Intermediate Hamiltonians for the Tietz potential

In the continuum in three dimensions, H = −½∇² + V(r) in atomic units, with V(r) = −20/(r(1 + r)²). Bound the lowest level E with ℓ = 2, by splitting off a solvable Coulomb Hamiltonian H₀ and projecting the rest on N functions. Errors, in brackets, are relative to the binding energy.

Bounds are rounded outwards (lower ones down, upper ones up), and the Sturmians' κ and Z in the safe direction. Errors come from the printed numbers.

Write H = H₀ + W with W > 0. By Cauchy–Schwarz, W ≥ Σ|i⟩(B⁻¹)ᵢⱼ⟨j| for any N functions, where Bᵢⱼ = ⟨i|1/W|j⟩. Bazley takes H₀'s lowest eigenstates, so the levels are bounded below by those of an N×N matrix, but capped at the first level of H₀ that is left out. Ritz's upper bound uses ⟨i|W|j⟩ in place of B⁻¹. Integrals and eigenvalues are enclosed in interval arithmetic, and errors are measured from the middle of a validated node count's interval. The tables give that matrix's lowest eigenvalue, the cap, and the resulting bounds.

For ℓ = 2, −1.61983 < E < −1.61982. The base potential −20/r leaves W = 20(2 + r)/(1 + r)². H₀'s levels begin −200/9, −12.5 and −8, and its first two reduced radial functions are r³e^(−20r/3) and (1 − 5r/3)r³e^(−5r). In the first, ⟨1/W⟩ ≈ 0.0461695, whose inverse 21.6593 replaces ⟨W⟩ ≈ 22.3436. For N = 2, with normalized functions, B ≈ [[0.04616953, −0.007258285], [−0.007258285, 0.06919594]] and B⁻¹ ≈ [[22.02247, 2.310039], [2.310039, 14.69403]].
N | matrix's lowest | cap | lower | Ritz
1 | −0.563 | −12.5 | −12.5 (672%) | 0.13 (108%)
2 | −1.6046 | −8 | −8.00 (394%) | −1.587 (2.0%)
3 | −1.62200 | −50/9 | −5.56 (243%) | −1.609 (0.67%)
4 | −1.62288 | −200/49 | −4.09 (152%) | −1.6130 (0.42%)
6 | −1.62296 | −200/81 | −2.47 (52%) | −1.6140 (0.36%)
The cap sets the lower bound on E at N = 1, 2, 3, 4 and 6.

Bound Coulomb states are not complete, but the Sturmians Sₙ, which are r³ e^(−κr) times Laguerre polynomials orthonormal in the weight 1/r, are. With a base −Z/r, they make H₀ + ½κ² diagonal, with entries κ(n + 3) − Z for n = 0, 1, …. Projecting W on Sₙ/r then proves E ≥ −½κ² if that diagonal plus B⁻¹ is positive, and no omitted entry is negative. Any Z ≥ 20 keeps W positive, and Z is taken about as large as the omitted entries allow. The Ritz column uses its own κ, at which −½κ² is its result. For N = 1, κ = 5 and Z = 20 give the entries −5 and 0, and B⁻¹ ≈ 11.0738 lifts the first to 6.1. For N = 2, κ = 4 and Z = 20 give the entries −8, −4 and 0. Then B ≈ [[0.08080208, 0.01536884], [0.01536884, 0.08136798]], and the sum [[4.83710, −2.42468], [−2.42468, 8.74782]] has determinant 36.
N | κ | Z | lower | Sturmian Ritz | time
1 | 5 | 20 | −12.5 (672%) | none found | 70 ms
2 | 4 | 20 | −8.00 (394%) | none found | 0.2 s
3 | 3.34 | 20 | −5.58 (244%) | none found | 0.3 s
4 | 2.86 | 20 | −4.09 (152%) | none found | 0.4 s
6 | 2.23 | 20 | −2.49 (54%) | −1.31 (19%) | 1.4 s
From below, these Sturmians don't beat the best result with six bound states.